Building the Kantorovich potential of three electrons on 11 sites of a face-centred cubic lattice

A finite lattice model has three electrons, at most one per site. With coordinates in units of 1/√2, the sites are A (1,1,0), B (2,2,0), C (1,3,0), D (2,1,1), E (1,2,1), F (0,3,1), G (2,3,1), H (4,3,1), J (2,0,2), K (3,1,2), L (2,2,2). The softened Coulomb pair energy 200/√(r² + 1) is rounded to w = 141, 115, 100, 89, 82, 76, 71, 67 at squared distances r² = 1, 2, 3, 4, 5, 6, 7, 8. The mean occupations are ρ = A 0.1, B 0.1, C 0.3, D 0.1, E 0.4, F 0.1, G 0.1, H 0.3, J 0.5, K 0.5, L 0.5. A plan is a mixture of configurations (lists of occupied sites) with these means, and V is the least mean repulsion of any plan. No quantum state with these occupations has less.

The pair energies are
    B   C   D   E   F   G   H   J   K   L
A 141 115 141 141 100 100  71 100  89 100
B     141 141 141 100 141 100  89 100 115
C         100 141 141 141  82  71  76 100
D             141  89 115  89 141 141 141
E                 141 141  82 100 100 141
F                     115  67  71  71 100
G                         115  82 100 141
H                              71 100 100
J                                 141 115
K                                     141

Given any potential u on the sites, call a configuration's repulsion minus its sum of u its net energy. If c is the lowest of the 165 net energies, averaging gives V ≥ c + Σ u_i ρ_i. Start from the potential of ρ less the one unit of charge nearest the site (its own first), rounded: u = A 186, B 206, C 170, D 246, E 223, F 160, G 215, H 166, J 188, K 213, L 234. The lowest is DFH, with c = 245 − 246 − 160 − 166 = −327, so V ≥ −327 + 608.8 = 281.8.

If every lowest configuration has at most k electrons in a set S, but ρ(S) > k, raising u on S by δ gains δ(ρ(S) − k), until a fuller configuration ties. Each step scans many sets for an S with a large gain. It lists the configurations that are lowest, then one that ties with them soonest and its present net energy.
1. S = BCFJKL has ρ = 2 but gets 1 from DFH. BJL has 3 there, at 319 − 206 − 188 − 234 = −309, so δ = 18/2 = 9. Now u = (186, 215, 179, 246, 223, 169, 215, 166, 197, 222, 243), c = −336, V ≥ 290.8.
2. S = CEHKL has ρ = 2 but gets 1 from BJL, DFH, DFK. CJL has 2 there, at 286 − 179 − 197 − 243 = −333, so δ = 3. Now u = (186, 215, 182, 246, 226, 169, 215, 169, 197, 225, 246), c = −339, V ≥ 293.8.
3. S = ADEJKL has ρ = 2.1 but gets at most 2 from BJL, CJL, DFH, DFK, EHJ. AKL has 3 there, at 330 − 186 − 225 − 246 = −327, so δ = 12. Now u = (198, 215, 182, 258, 238, 169, 215, 169, 209, 237, 258), c = −363, V ≥ 295.
4. S = EFGJKL has ρ = 2.1 but gets 2 from AKL, BJL, CJL, DFK, EHJ. FKL has 3 there, at 312 − 169 − 237 − 258 = −352, so δ = 11. Now u = (198, 215, 182, 258, 249, 180, 226, 169, 220, 248, 269), c = −385, V ≥ 296.1.
5. S = BCEGK has ρ = 1.4 but gets 1 from AKL, BJL, CJL, DFK, EHJ, FKL. EHK has 2 there, at 282 − 249 − 169 − 248 = −384, so δ = 1. Now u = (198, 216, 183, 258, 250, 180, 227, 169, 220, 249, 269), c = −386, V ≥ 296.5.
6. S = G has ρ = 0.1 but gets none from AKL, BJL, CJL, DFK, EHJ, EHK, EKL, FKL. AGK has 1 there, at 289 − 198 − 227 − 249 = −385, so δ = 1. Now u = (198, 216, 183, 258, 250, 180, 228, 169, 220, 249, 269), c = −386, V ≥ 296.6.

The lowest configurations can now be mixed into ρ, and such a plan attains the bound:
probability | configuration | repulsion | sum of u
0.3 | CJL | 71 + 100 + 115 = 286 | 672
0.2 | EHK | 82 + 100 + 100 = 282 | 668
0.1 | AKL | 89 + 100 + 141 = 330 | 716
0.1 | BJL | 89 + 115 + 115 = 319 | 705
0.1 | DFK | 89 + 141 + 71 = 301 | 687
0.1 | EGK | 141 + 100 + 100 = 341 | 727
0.1 | EHJ | 82 + 100 + 71 = 253 | 639
Hence V = 0.3·286 + 0.2·282 + 0.1·330 + 0.1·319 + 0.1·301 + 0.1·341 + 0.1·253 = 296.6, which is 134.17 below the mean field, Σ_{i<j} w_ij ρ_i ρ_j = 430.77. Relative to that 134.17, the gap was 11% initially, 4.3% after step 1, 1.2% after step 3 and 0.075% after step 5.

An error in the potential leaves the bound valid, at this price:
change | a lowest configuration | change in c | change in Σ u_i ρ_i | loss
u_J + 5 | BJL | −5 | 2.5 | 2.5
u_J − 5 | AGK | 0 | −2.5 | 2.5
u_L + 5 | AKL | −5 | 2.5 | 2.5
u_L − 5 | AGK | 0 | −2.5 | 2.5
u_C + 5 | CJL | −5 | 1.5 | 3.5
u_C − 5 | AGK | 0 | −1.5 | 1.5
u_A + 5 | AGK | −5 | 0.5 | 4.5
u_A − 5 | BJL | 0 | −0.5 | 0.5